Frustrating spins 1/2 on a doubly bridged pair of tetrahedra

All 8 sites have spin s = 1/2. H = Σ J Sᵢ·Sⱼ over 14 bonds:
J = 1 on 1–3, 1–4, 2–3, 2–4, 3–6, 4–5, 5–7, 5–8, 6–7, 6–8
J = x on 1–2, 3–4, 5–6, 7–8
As x rises from 0, bound the first point x* at which the ground state's total spin changes.

Bounds are rounded outwards (lower ones down, upper ones up), and the intercepts and slopes of the states' lines are rounded up.

Write H = A + xB. For x ≤ 0, Lieb–Mattis applies to the sublattices {1,2,5,6} and {3,4,7,8}, of spins 4×1/2 = 2 and 4×1/2 = 2, so S = 0. Let E be the lowest energy with S = 0, and F that of the other 4 sectors. Certified diagonalization (<0.1 s) gives, at x = 0:
S | multiplets | energy ≥ | slope ⟨B⟩ ≤
0 | 14 | −4.221 | 0.978
1 | 28 | −3.567 | 0.956
2 | 20 | −2.299 | 0.872
3 | 7 | −0.119 | 1.001
The one sector left out has energy ≥ 2.499.

Split B into solvable pieces:
  S₁·S₂ ≥ −(1/2)×(1/2 + 1) = −0.75; likewise S₇·S₈
  S₃·S₄ ≥ −(1/2)×(1/2 + 1) = −0.75; likewise S₅·S₆
So B ≥ −2×0.75 − 2×0.75 = −3. By Weyl, F ≥ −3.567 − 3x while E's state at x = 0 gives E ≤ −4.22 + 0.978x, so x* ≥ 0.653/3.978 ≥ 0.164.

E and F are concave, so they lie above their chords and below their states' lines ⟨A⟩ + x⟨B⟩. The spin holds while one of E's lines is under F's chords, and has changed once one of F's lines is under E's chords.
x = 2: E ≥ −6.233 with line −0.499 − 2.866x, and F ≥ −4.501 (S = 1) with line −0.499 − 1.999x.
  −4.22 + 0.978x minus F's chord is −0.653 at 0 and 2.237 at 2, so x* ≥ 2×0.653/2.89 ≥ 0.45.
x = 1: E ≥ −3.501 with line −0.999 − 2.499x, and F ≥ −2.796 (S = 1) with line −1.949 − 0.846x.
  [0, 1] is safe: at worst, where two of E's lines meet at 3.221/3.477, −3.314 < −2.853.
  [1, 2] is safe: at worst, at 1, −3.498 < −2.796.

So S = 0 for every x up to 2, and x* is larger, if it exists. Classical spins start to cant near 1.00. Further diagonalization finds a ground state with S = 0 at x = 3, 5 and 10.